The 1sσ level of LiHe⁴⁺ at R = 1.5 bohr

An electron in ℝ³ has H = −½Δ − 3/r_A − 2/r_B in atomic units, with A and B fixed 1.5 apart. In ξ = (r_A+r_B)/1.5 and η = (r_B−r_A)/1.5, 1sσ has axial angular momentum m = 0, no node in ξ and no node in η. We enclose the 1sσ eigenvalue E.

Bounds are rounded outwards (lower ones down, upper ones up). Gaps and percentages come from the printed numbers, unless stated otherwise.

At R = 0 the level is the 1s state of charge 5, at −25/2. At large R, 1sσ becomes A's n = 1 parabolic state with n₁ = 0, n₂ = 0, at −9/2. The multipole series −9/2 − 2/R estimates −5.833, without proof.

With E = −(8/9)p², 2r_Ar_B(H−E) splits into
X = −∂(ξ²−1)∂ + p²(ξ²−1) − 7.5ξ on ξ > 1 and Y = −∂(1−η²)∂ + p²(1−η²) − 1.5η on |η| < 1.
Let α be X's lowest eigenvalue, and β Y's lowest. Both grow with p, and they cancel at the p of 1sσ. So any p and λ with α ≥ λ ≥ −β prove E ≥ −(8/9)p², and the reverse inequalities prove the reverse.

For a lower bound take p = 2.58 and λ = −2.85, and put ν = 7.5/2p = 125/86 and x = 5.16(ξ−1). Expand in Laguerre functions, f = e^(−x/2) Σ cₖLₖ(x). X is the diagonal 10.32(k+1/2) − ν(ν−1) − 7.5, plus D†D with D = x d/dx + x/2 − 39/86. D†D is a sum of squares that link neighbouring k. Dropping the squares that reach k ≥ 2 can only lower X + 2.85. It leaves a diagonal tail ≥ 20.4 and this form, exact in the proof and rounded here:
−0.1491c₀² + 10.17c₁² + (0.4535c₀ + c₁)².
Gaussian elimination, here and below on the exact form, gives the pivots 0.0565 (c₀), 7.53 (c₁). Each negative one counts an eigenvalue under λ, and with no negative pivot, α ≥ −2.85.

On series Σ (2l+1)uₗPₗ(η) of Legendre polynomials, Y − 2.85 has the form Σ [(2l+1)(l²+l−4.35)uₗ² + 1.5(l+1)(uₗ−uₗ₊₁)² + 6.6564(l+1)(l+2)(uₗ−uₗ₊₂)²/(2l+3)]. Dropping the squares that reach l ≥ 6 leaves a tail ≥ 37.65 and this symmetric 6×6 band matrix:
l | diagonal | to l+1 | to l+2 | pivot
0 | 1.588 | −1.5 | −4.438 | 1.59
1 | 5.438 | −3 | −7.988 | 4.02
2 | 31.60 | −4.5 | −11.41 | 6.33
3 | 86.83 | −6 | −14.79 | 15.2
4 | 165.8 | −7.5 | – | 40.2
5 | 304.4 | – | – | 236
With no negative pivot, β ≥ 2.85 and E ≥ −(8/9)(2.58)² ≥ −5.917.

For an upper bound keep every square, but set the coefficients with k ≥ 2 or l ≥ 6 to zero, which can only raise α and β. At p = 2.56, λ = −2.85 and ν = 375/256, X + 2.85 gives
−0.2109c₀² + 10.03c₁² + (0.4648c₀ + c₁)² + (−0.5352c₁)²,
which is about −0.69 at (c₀, c₁) = (14, −1), so α < −2.85. Y − 2.85 gives Σ [(2l+1)(l²+l−4.35)uₗ² + 1.5(l+1)(uₗ−uₗ₊₁)² + 6.5536(l+1)(l+2)(uₗ−uₗ₊₂)²/(2l+3)], which is about −0.46 at (u₀, u₁, u₂, u₃, u₄, u₅) = (15, 7, 3, 1, 0, 0). So β < 2.85 and E < −5.825.

Keeping N Laguerre and L Legendre terms, and tuning p, gives these bounds on E. The spreads are the distances between the two bounds on α, and on β, at the true p.
N | L | α spread | β spread | lower | upper | gap/(−E) | time
0 | 0 | – | – | −17.5 | none | – | 6 ms
2 | 2 | 0.0005 | 4 | −14.1 | −5.2 | 152% | 10 ms
2 | 4 | 0.0005 | 0.4 | −6.27 | −5.85 | 7.2% | 9 ms
2 | 6 | 0.0005 | 0.002 | −5.8729 | −5.8701 | 0.048% | 20 ms
3 | 8 | 7×10⁻⁶ | 4×10⁻⁶ | −5.870288 | −5.870276 | 0.00020% | 30 ms
4 | 10 | 2×10⁻⁷ | 2×10⁻⁹ | −5.87027849 | −5.87027826 | 3.9×10⁻⁶% | 9 ms
The first row, with no squares, solves 2p + 3.75/p − 14.0625/p² = 9. With long cuts but one whole group of squares omitted, the bound is −13.6 without p²(1−η²) (132% too low), −6.51 without 1.5(1−η) (11% too low) and −6.05 without D†D (3.1% too low). The estimate −5.833 was 0.64% too high.

Uncertified, the eigenfunctions of X and Y for 1sσ have ⟨ξ⟩ = 1.211, ⟨ξ²⟩ = 1.510, ⟨η⟩ = 0.733 and ⟨η²⟩ = 0.627. So ⟨1/r_A⟩ = (4/3)(1.211 + 0.733)/(1.510 − 0.627) = 2.94, ⟨1/r_B⟩ = (4/3)(1.211 − 0.733)/(1.510 − 0.627) = 0.722. Their unrounded values give ⟨−½Δ⟩ = 4.37 and, by the virial theorem, dE/dR = 1.0.

Changing the number of ξ nodes from 0, cuts that reach a gap of 0.01% before rounding give:
level | ξ, η nodes | p | N | L | E
1sσ | 0, 0 | 2.6 | 2 | 7 | [−5.8708, −5.8702]
2sσ | 1, 0 | 1.5 | 4 | 6 | [−1.9480, −1.9479]
3sσ | 2, 0 | 1.1 | 5 | 5 | [−0.99338, −0.99332]
4sσ | 3, 0 | 0.82 | 7 | 5 | [−0.60325, −0.60322]
5sσ | 4, 0 | 0.68 | 12 | 4 | [−0.40522, −0.40519]
Written as −25/(2(n−δ)²), their midpoints have the quantum defects δ ≈ −0.459, −0.533, −0.547, −0.552 and −0.554.